Bose–Hubbard model on the square–octagon lattice at filling 3/2

Each site of the infinite square–octagon lattice (the 4.8.8 tiling, whose squares are joined by link bonds) holds any number of bosons, n = b†b. A site has 2 square bonds and 1 link bond.
H = −Σ_square K_ij − ¼ Σ_link K_ij + Σ u_i, with K_ij = b_i†b_j + h.c. and u = 4n(n − 1).
Bound e, the lowest energy per site at mean density ⟨n⟩ = 3/2.

Bounds and percentage ranges are rounded outwards (lower ends down, upper ends up). Gaps and other percentages come from the printed numbers.

Anderson's bound writes H as a sum of overlapping cluster Hamiltonians h, each at least its lowest level. A chemical potential handles the density: replacing u by v = u − 5n shifts e by −7.5. Each h conserves N = Σ n, so small N can be diagonalized (levels at or near the minimum are rounded down, to certified floors). For the tail of large N, h is bounded by a sum of one-site floors, since ±K_ij ≤ n_i + n_j.
A square bond has h = −K₁₂ + (4/9)(v₁ + v₂). On |2, 1⟩, |3, 0⟩ (symmetrized) it is [−46/9, −√3; −√3, 4]. For N = 0…4 the lowest levels are 0, −3.222, −5.343, −5.4293, −3.961. For whole n the floor is (16/9)n² − 5n ≥ 3n − 80/9 on each end, so h ≥ 3N − 160/9, which is at least −2.7778 from N = 5 on.
A link bond has 1/4 times the h of a square bond.
So e ≥ 7.5 − 5.4293 + 1/2 × (−1.3574) ≥ 1.392.

Trial states bound e from above. The best Gutzwiller product of one-site states that was found has probabilities P(0), P(1), … ≈ 0.024, 0.495, 0.440, 0.040, 0.001, <0.001, … with |⟨b⟩| = 1.01. From its unrounded amplitudes, on-site energy 4.5333 and hopping −2.3006 give e ≤ 2.233. Products of clusters of 2 sites, holding 1/2 of the square bonds, give 2.156. Those of 4 sites, holding all the square bonds, give 2.019.

In the table, a cluster's bonds first have equal weights within a class, each with its share of its ends. Then each u, n and bond gets its own weight. The chemical potential is optimized for every entry. Sectors up to the listed N (lower for a row's smaller clusters) are certified one by one, on symmetric states, which hold the lowest level by Perron–Frobenius. A star is all the bonds at one site. A double star is a bond and every bond that touches it. 'With all neighbours' adds every adjacent site, and all bonds among them. Gaps from the reweighted bounds to 2.019 are relative to T = 2.44, the size of the hopping energy in the cluster product.
clusters | sites | N ≤ | states in the largest sector | e ≥ (equal) | e ≥ (reweighted) | gap | seconds
bonds | 2, 2 | 24 | 13 | 1.392 | 1.392 | 26% | 0.2
stars | 4 | 21 | 1078 | 1.821 | 1.836 | 7.5% | 2
4-rings + link bonds | 4, 2 | 10 | 47 | 1.774 | 1.776 | 10% | 0.09
double stars | 6, 6 | 18 | 16852 | 1.877 | 1.918 | 4.1% | 10
bonds with all neighbours | 6, 6 | 23 | 49140 | 1.895 | 1.931 | 3.6% | 61

Once averaged over the lattice's symmetries, a state has the same ⟨n⟩, ⟨u⟩ and ⟨K⟩ throughout each class, and reweighting exploits that. The optimum of the equally weighted bonds with all neighbours has these uncertified averages (leaving out a cluster whose bonds' best weights are nearly 0, where any missing share lies):
part | averages | its best share of the class's u or K
α: 2 sites of degree 3 | ⟨n⟩ = 1.50, ⟨u⟩ = 4.45 | 0.61
β: 2 sites of degree 2 | ⟨n⟩ = 1.50, ⟨u⟩ = 4.47 | 0.36
γ: 2 sites of degree 1 | ⟨n⟩ = 1.50, ⟨u⟩ = 4.25 | 0.03
1 square bond α–α | ⟨K⟩ = 2.24 | 0.33
2 square bonds α–β | ⟨K⟩ = 2.26 | 0.50
2 link bonds α–γ | ⟨K⟩ = 2.04 | 0.99
1 square bond β–β | ⟨K⟩ = 2.30 | 0.17
After reweighting, ⟨u⟩ = 4.44 on sites, ⟨K⟩ = 2.26 on square bonds and ⟨K⟩ = 1.98 on link bonds. Leaving the weights of n, of u or of the bonds unoptimized gives 1.904, 1.900 or 1.900. With all weights free, also making equivalent sites agree on every P(n) up to n = 5 adds nothing visible. Thus 1.931 ≤ e ≤ 2.019, and the Gutzwiller bound is too high by 8.7% to 13% of T.

With the hopping scaled by s, using reweighted stars:
s | e ≥ | Gutzwiller e ≤ | its largest |⟨b⟩|
1/4 | 3.562 | 3.678 | 0.81
1/2 | 3.042 | 3.268 | 0.89
3/4 | 2.462 | 2.782 | 0.96
5/4 | 1.175 (limited by the tail) | 1.636 | 1.05
3/2 | 0.486 (limited by the tail) | 1.000 | 1.08
2 | −0.955 | −0.354 | 1.12
As e is concave in s, the true hopping energy at s = 1 is at least (−0.955 − 2.019)/1 = −2.974 and at most (2.019 − 3.562)/0.75 < −2.057.